25 free fermions in an undecomino

· A · · ·
B C D E F
G H I J K

A to K are unit squares. Spinless fermions fill the lowest 25 levels λₙ of the continuum −∇² in their union, which has hard walls. Bound each level and the total energy. Do these levels obey Pólya's conjecture?

Bounds are rounded outwards (lower ones down, upper ones up), and the levels' ratios to Pólya's bound are rounded down. Gaps and percentages come from the printed bounds.

With area 11, the Li–Yau bound on the sum is 2π×25²/11 ≥ 356.9. Cutting the region into rectangles, and freeing each side that isn't entirely wall, lowers every level. A rectangle's levels are π² times the sum of (half-waves/length)² along x and y:

piece | size | hard on | levels/π²
A | 1×1 | left, right, top | 1 + (1/2)² = 5/4; 1 + (3/2)² = 13/4; too high: 2² + (1/2)² = 17/4
BCGH | 2×2 | left, bottom | (1/4)² + (1/4)² = 1/8; (1/4)² + (3/4)² = 5/8; (3/4)² + (1/4)² = 5/8; (3/4)² + (3/4)² = 9/8; (1/4)² + (5/4)² = 13/8; (5/4)² + (1/4)² = 13/8; (3/4)² + (5/4)² = 17/8; (5/4)² + (3/4)² = 17/8; (1/4)² + (7/4)² = 25/8; (5/4)² + (5/4)² = 25/8; (7/4)² + (1/4)² = 25/8; too high: (3/4)² + (7/4)² = 29/8
DEFIJK | 3×2 | right, bottom, top | (1/6)² + (1/2)² = 5/18; (1/2)² + (1/2)² = 1/2; (5/6)² + (1/2)² = 17/18; (1/6)² + 1 = 37/36; (1/2)² + 1 = 5/4; (7/6)² + (1/2)² = 29/18; (5/6)² + 1 = 61/36; (1/6)² + (3/2)² = 41/18; (7/6)² + 1 = 85/36; (1/2)² + (3/2)² = 5/2; (3/2)² + (1/2)² = 5/2; (5/6)² + (3/2)² = 53/18; (3/2)² + 1 = 13/4; too high: (7/6)² + (3/2)² = 65/18

Hard partitions raise every level:

piece | size | levels/π²
A | 1×1 | 1 + 1 = 2; too high: 1 + 2² = 5
BCDEFGHIJK | 5×2 | (1/5)² + (1/2)² = 29/100; (2/5)² + (1/2)² = 41/100; (3/5)² + (1/2)² = 61/100; (4/5)² + (1/2)² = 89/100; (1/5)² + 1 = 26/25; (2/5)² + 1 = 29/25; 1 + (1/2)² = 5/4; (3/5)² + 1 = 34/25; (4/5)² + 1 = 41/25; (6/5)² + (1/2)² = 169/100; 1 + 1 = 2; (7/5)² + (1/2)² = 221/100; (1/5)² + (3/2)² = 229/100; (2/5)² + (3/2)² = 241/100; (6/5)² + 1 = 61/25; (3/5)² + (3/2)² = 261/100; (8/5)² + (1/2)² = 281/100; (4/5)² + (3/2)² = 289/100; (7/5)² + 1 = 74/25; 1 + (3/2)² = 13/4; (9/5)² + (1/2)² = 349/100; (8/5)² + 1 = 89/25; (6/5)² + (3/2)² = 369/100; (1/5)² + 2² = 101/25; too high: (2/5)² + 2² = 104/25

Crouzeix–Raviart levels μₙ on triangles of diameter at most h give 1/λₙ ≤ 1/μₙ + (0.1893h)² (Liu). This proves λ₃₂ ≥ 43.9, which lets the Lehmann–Goerisch method turn 31 piecewise polynomial Ritz functions into lower bounds. Level by level, there are four lower bounds and two upper ones:

n | ≥ cut | ≥ enclosing 5×3 box | ≥ Liu | ≥ Lehmann | ≤ Ritz | ≤ partitioned
1 | 1.23 | 1.49 | 2.72 | 2.7350 | 2.7351 | 2.87
2 | 2.74 | 2.67 | 3.89 | 3.9001 | 3.9002 | 4.05
3 | 4.93 | 4.64 | 5.97 | 5.9868 | 5.9869 | 6.03
4 | 6.16 | 4.78 | 8.52 | 8.5701 | 8.5702 | 8.79
5 | 6.16 | 5.96 | 9.16 | 9.2304 | 9.2305 | 10.27
6 | 9.32 | 7.41 | 10.83 | 10.8917 | 10.8918 | 11.45
7 | 10.14 | 7.93 | 12.18 | 12.2433 | 12.2434 | 12.34
8 | 11.10 | 10.26 | 13.18 | 13.2619 | 13.2620 | 13.43
9 | 12.33 | 10.70 | 14.52 | 14.6223 | 14.6225 | 16.19
10 | 12.33 | 10.96 | 16.19 | 16.3025 | 16.3026 | 16.68
11 | 15.90 | 11.44 | 16.60 | 16.7171 | 16.7172 | 19.74
12 | 16.03 | 13.42 | 19.60 | 19.7392 | 19.7393 | 19.74
13 | 16.03 | 14.25 | 21.52 | 21.7313 | 21.7314 | 21.82
14 | 16.72 | 15.30 | 21.72 | 21.9568 | 21.9569 | 22.61
15 | 20.97 | 16.18 | 23.00 | 23.2571 | 23.2572 | 23.79
16 | 20.97 | 17.94 | 23.66 | 23.8872 | 23.8874 | 24.09
17 | 22.48 | 18.59 | 25.21 | 25.5100 | 25.5103 | 25.76
18 | 23.30 | 19.12 | 27.16 | 27.4996 | 27.4999 | 27.74
19 | 24.67 | 19.73 | 27.53 | 27.8737 | 27.8740 | 28.53
20 | 24.67 | 20.44 | 28.70 | 29.0114 | 29.0120 | 29.22
21 | 29.06 | 21.09 | 30.06 | 30.4218 | 30.4224 | 32.08
22 | 30.84 | 23.73 | 33.26 | 33.7104 | 33.7117 | 34.45
23 | 30.84 | 23.86 | 33.90 | 34.4322 | 34.4332 | 35.14
24 | 30.84 | 24.08 | 34.62 | 35.1033 | 35.1056 | 36.42
25 | 32.07 | 26.36 | 35.54 | 36.0746 | 36.0776 | 39.88

Below, bracketing sums the cut and partitioned columns, and the finer Liu row and the last row sum theirs. The other rows are separate runs. Rows with a polynomial degree use Lehmann–Goerisch and Ritz, on meshes that are plain or graded towards the re-entrant corners. Liu's totals are compared with the last upper bound.

method | size | total ≥ | total ≤ | gap/upper | time
bracketing | 3 and 2 pieces | 431 | 524 | 18% | –
Liu, h = 0.35 | 496 edges | 432.9 | – | 14% | 0.1 s
Liu, h = 0.088 | 8320 edges | 499.2 | – | 1.1% | 1.9 s
degree 2 | 145 functions | no bound, as Ritz value 31 is 47.46 | 533.8 | – | 20 ms
degree 3 | 349 functions | 481 | 507 | 5.1% | 60 ms
degree 3, graded | 553 functions | 487 | 507 | 3.9% | 90 ms
degree 5, graded | 2181 functions | 504.669 | 504.682 | 0.0026% | 0.3 s

Pólya's λₙ ≥ 4πn/11 holds for all 25: in order, the levels are at least 2.39, 1.70, 1.74, 1.87, 1.61, 1.58, 1.53, 1.45, 1.42, 1.42, 1.33, 1.43, 1.46, 1.37, 1.35, 1.30, 1.31, 1.33, 1.28, 1.26, 1.26, 1.34, 1.31, 1.28, 1.26 times as high. Summed, it would give 371.2, or 74% of the last upper bound.